A sum of squares for free fermions on an infinite chain of linked triangles

The c are fermion operators, and n = c†c. The number of particles is free. H is the sum of h over all shifts of the site numbers by multiples of 3. Enclose the ground-state energy per cell, e₀, for
  (a) h = n₁ − n₂ + n₃ − (c†₁c₂ − c†₁c₃ + c†₂c₃ + 2c†₃c₄ + h.c.)
  (b) h = n₁ + n₂ + (c†₁c₂ + c†₁c₃ − c†₂c₃ + c†₃c₄ + h.c.)

Bounds are rounded outwards (lower ones down, upper ones up). Percentages come from the rounded numbers as printed.

(a) The aim is to write the energy as a constant plus squares A†A, whose means cannot be negative. H is unchanged by complex conjugation and shifts. Average the ground state over the group that these generate, and write ≃ between operators that then have equal means. Then h ≃ n₁ − n₂ + n₃ − 2c†₁c₂ + 2c†₁c₃ − 2c†₂c₃ − 4c†₃c₄. Take
  A₁ = c₁ − 6c₃ + 9c₄ − 4c₅ + 4c₆
    A₁†A₁ = n₁ + 36n₃ + 81n₄ + 16n₅ + 16n₆ − (6c†₁c₃ − 9c†₁c₄ + 4c†₁c₅ − 4c†₁c₆ + 54c†₃c₄ − 24c†₃c₅ + 24c†₃c₆ + 36c†₄c₅ − 36c†₄c₆ + 16c†₅c₆ + h.c.) ≃ 82n₁ + 16n₂ + 52n₃ − 72c†₁c₂ + 60c†₁c₃ + 18c†₁c₄ − 8c†₁c₅ + 8c†₁c₆ − 32c†₂c₃ − 108c†₃c₄ + 48c†₃c₅ − 48c†₃c₆
  A₂ = 3c₁ − 3c₂ + 8c₃ − 5c₄ + c₆
    A₂†A₂ = 9n₁ + 9n₂ + 64n₃ + 25n₄ + n₆ − (9c†₁c₂ − 24c†₁c₃ + 15c†₁c₄ − 3c†₁c₆ + 24c†₂c₃ − 15c†₂c₄ + 3c†₂c₆ + 40c†₃c₄ − 8c†₃c₆ + 5c†₄c₆ + h.c.) ≃ 34n₁ + 9n₂ + 65n₃ − 18c†₁c₂ + 38c†₁c₃ − 30c†₁c₄ + 6c†₁c₆ − 48c†₂c₃ + 30c†₂c₄ − 6c†₂c₆ − 80c†₃c₄ + 16c†₃c₆
  A₃ = 12c†₂ + 8c†₃ + 5c†₄ − c†₆
    A₃†A₃ = 234 − 144n₂ − 64n₃ − 25n₄ − n₆ − (96c†₂c₃ + 60c†₂c₄ − 12c†₂c₆ + 40c†₃c₄ − 8c†₃c₆ − 5c†₄c₆ + h.c.) ≃ 234 − 25n₁ − 144n₂ − 65n₃ + 10c†₁c₃ − 192c†₂c₃ − 120c†₂c₄ + 24c†₂c₆ − 80c†₃c₄ + 16c†₃c₆
  A₄ = c†₁ − 4c†₃ − 5c†₄ − 9c†₅
    A₄†A₄ = 123 − n₁ − 16n₃ − 25n₄ − 81n₅ + (4c†₁c₃ + 5c†₁c₄ + 9c†₁c₅ − 20c†₃c₄ − 36c†₃c₅ − 45c†₄c₅ + h.c.) ≃ 123 − 26n₁ − 81n₂ − 16n₃ − 90c†₁c₂ + 8c†₁c₃ + 10c†₁c₄ + 18c†₁c₅ − 40c†₃c₄ − 72c†₃c₅
  A₅ = 4c†₁ − 8c†₃ − 7c†₄ + 4c†₆
    A₅†A₅ = 145 − 16n₁ − 64n₃ − 49n₄ − 16n₆ + (32c†₁c₃ + 28c†₁c₄ − 16c†₁c₆ − 56c†₃c₄ + 32c†₃c₆ + 28c†₄c₆ + h.c.) ≃ 145 − 65n₁ − 80n₃ + 120c†₁c₃ + 56c†₁c₄ − 32c†₁c₆ − 112c†₃c₄ + 64c†₃c₆
Let W = 3A₁†A₁ + 4A₂†A₂ + A₃†A₃ + 2A₄†A₄ + A₅†A₅, and compare it with the energy term by term:
operator | coefficient in W | in 240h
c†₁c₂ | 3·(−72) + 4·(−18) + 2·(−90) = −468 | −480
c†₁c₃ | 3·60 + 4·38 + 10 + 2·8 + 120 = 478 | 480
c†₂c₃ | 3·(−32) + 4·(−48) − 192 = −480 | −480
c†₃c₄ | 3·(−108) + 4·(−80) − 80 + 2·(−40) − 112 = −916 | −960
n₁ | 3·82 + 4·34 − 25 + 2·(−26) − 65 = 240 | 240
n₂ | 3·16 + 4·9 − 144 + 2·(−81) = −222 | −240
n₃ | 3·52 + 4·65 − 65 + 2·(−16) − 80 = 239 | 240
c†₁c₄ | 3·18 + 4·(−30) + 2·10 + 56 = 10 | 0
c†₁c₅ | 3·(−8) + 2·18 = 12 | 0
c†₁c₆ | 3·8 + 4·6 − 32 = 16 | 0
c†₃c₅ | 3·48 + 2·(−72) = 0 | 0
c†₃c₆ | 3·(−48) + 4·16 + 16 + 64 = 0 | 0
c†₂c₄ | 4·30 − 120 = 0 | 0
c†₂c₆ | 4·(−6) + 24 = 0 | 0
1 | 234 + 2·123 + 145 = 625 | 0
So 240h ≃ W − 625 − 18n₂ + n₃ − 12c†₁c₂ + 2c†₁c₃ − 10c†₁c₄ − 12c†₁c₅ − 16c†₁c₆ − 44c†₃c₄. As ⟨W⟩ ≥ 0 and products of n's have means in [0, 1] and the other terms in [−½, ½], e₀ ≥ (−625 − 18 − 6 − 1 − 5 − 6 − 8 − 22)/240 = −691/240 ≥ −2.8792.

For an upper bound, take the state (unnormalized; a ket lists its sites' occupations, and its own creation operators stand in the order of those sites), repeated every three sites:
  4|110⟩ + 4|101⟩ + |011⟩ on sites 2, 3 and 4, with ⟨c†₂c₃⟩ = 4/33, ⟨c†₃c₄⟩ = 16/33, ⟨n₄⟩ = ⟨n₃⟩ = 17/33, ⟨n₂⟩ = 32/33
The blocks are created one after another. Between two of them, hopping has mean 0, and densities are independent. This gives −2·(4/33) − 4·(16/33) = −24/11 from the hopping and 2·(17/33) − 32/33 = 2/33 from the site terms. So ⟨h⟩ = −70/33 ≤ −2.1212.

Hence −2.8792 ≤ e₀ ≤ −2.1212, a gap of 35% of the energy that the trial state gains by hopping (2.182). A ring of 12 sites gives −2.624 (uncertified).

(b) Average as before. Then h ≃ n₁ + n₂ + 2c†₁c₂ + 2c†₁c₃ − 2c†₂c₃ + 2c†₃c₄. Take
  A₁ = 7c₁ − 7c₂ + 9c₃ − 7c₅
    A₁†A₁ = 49n₁ + 49n₂ + 81n₃ + 49n₅ − (49c†₁c₂ − 63c†₁c₃ + 49c†₁c₅ + 63c†₂c₃ − 49c†₂c₅ + 63c†₃c₅ + h.c.) ≃ 49n₁ + 98n₂ + 81n₃ − 98c†₁c₂ + 126c†₁c₃ − 98c†₁c₅ − 126c†₂c₃ + 98c†₂c₅ − 126c†₃c₅
  A₂ = c₁ − c₂ + 3c₃ + 5c₄ + 4c₅
    A₂†A₂ = n₁ + n₂ + 9n₃ + 25n₄ + 16n₅ − (c†₁c₂ − 3c†₁c₃ − 5c†₁c₄ − 4c†₁c₅ + 3c†₂c₃ + 5c†₂c₄ + 4c†₂c₅ − 15c†₃c₄ − 12c†₃c₅ − 20c†₄c₅ + h.c.) ≃ 26n₁ + 17n₂ + 9n₃ + 38c†₁c₂ + 6c†₁c₃ + 10c†₁c₄ + 8c†₁c₅ − 6c†₂c₃ − 10c†₂c₄ − 8c†₂c₅ + 30c†₃c₄ + 24c†₃c₅
  A₃ = 3c†₁ − 3c†₂ − 5c†₃ + 2c†₄ − c†₅
    A₃†A₃ = 48 − 9n₁ − 9n₂ − 25n₃ − 4n₄ − n₅ + (9c†₁c₂ + 15c†₁c₃ − 6c†₁c₄ + 3c†₁c₅ − 15c†₂c₃ + 6c†₂c₄ − 3c†₂c₅ + 10c†₃c₄ − 5c†₃c₅ + 2c†₄c₅ + h.c.) ≃ 48 − 13n₁ − 10n₂ − 25n₃ + 22c†₁c₂ + 30c†₁c₃ − 12c†₁c₄ + 6c†₁c₅ − 30c†₂c₃ + 12c†₂c₄ − 6c†₂c₅ + 20c†₃c₄ − 10c†₃c₅
Let W = A₁†A₁ + 8A₂†A₂ + 6A₃†A₃:
operator | in W | in 180h
c†₁c₂ | −98 + 8·38 + 6·22 = 338 | 360
c†₁c₃ | 126 + 8·6 + 6·30 = 354 | 360
c†₂c₃ | −126 + 8·(−6) + 6·(−30) = −354 | −360
c†₃c₄ | 8·30 + 6·20 = 360 | 360
n₁ | 49 + 8·26 + 6·(−13) = 179 | 180
n₂ | 98 + 8·17 + 6·(−10) = 174 | 180
c†₁c₅ | −98 + 8·8 + 6·6 = 2 | 0
c†₂c₅ | 98 + 8·(−8) + 6·(−6) = −2 | 0
n₃ | 81 + 8·9 + 6·(−25) = 3 | 0
c†₃c₅ | −126 + 8·24 + 6·(−10) = 6 | 0
c†₁c₄ | 8·10 + 6·(−12) = 8 | 0
c†₂c₄ | 8·(−10) + 6·12 = −8 | 0
1 | 6·48 = 288 | 0
So 180h ≃ W − 288 + n₁ + 6n₂ − 3n₃ + 22c†₁c₂ + 6c†₁c₃ − 8c†₁c₄ − 2c†₁c₅ − 6c†₂c₃ + 8c†₂c₄ + 2c†₂c₅ − 6c†₃c₅. Thus e₀ ≥ (−288 − 3 − 11 − 3 − 4 − 1 − 3 − 4 − 1 − 3)/180 = −107/60 ≥ −1.7834.

For an upper bound, take the state, repeated every three sites:
  2|100⟩ − 2|010⟩ − 3|001⟩ on sites 1, 2 and 3, with ⟨c†₁c₂⟩ = −4/17, ⟨c†₁c₃⟩ = −6/17, ⟨c†₂c₃⟩ = 6/17, ⟨n₁⟩ = ⟨n₂⟩ = 4/17
This gives 2·(−4/17) + 2·(−6/17) − 2·(6/17) = −32/17 from the hopping and 2·(4/17) = 8/17 from the site terms. So ⟨h⟩ = −24/17 ≤ −1.4117.

Hence −1.7834 ≤ e₀ ≤ −1.4117, a gap of 20% of the energy that the trial state gains by hopping (1.882). A ring of 12 sites gives −1.572.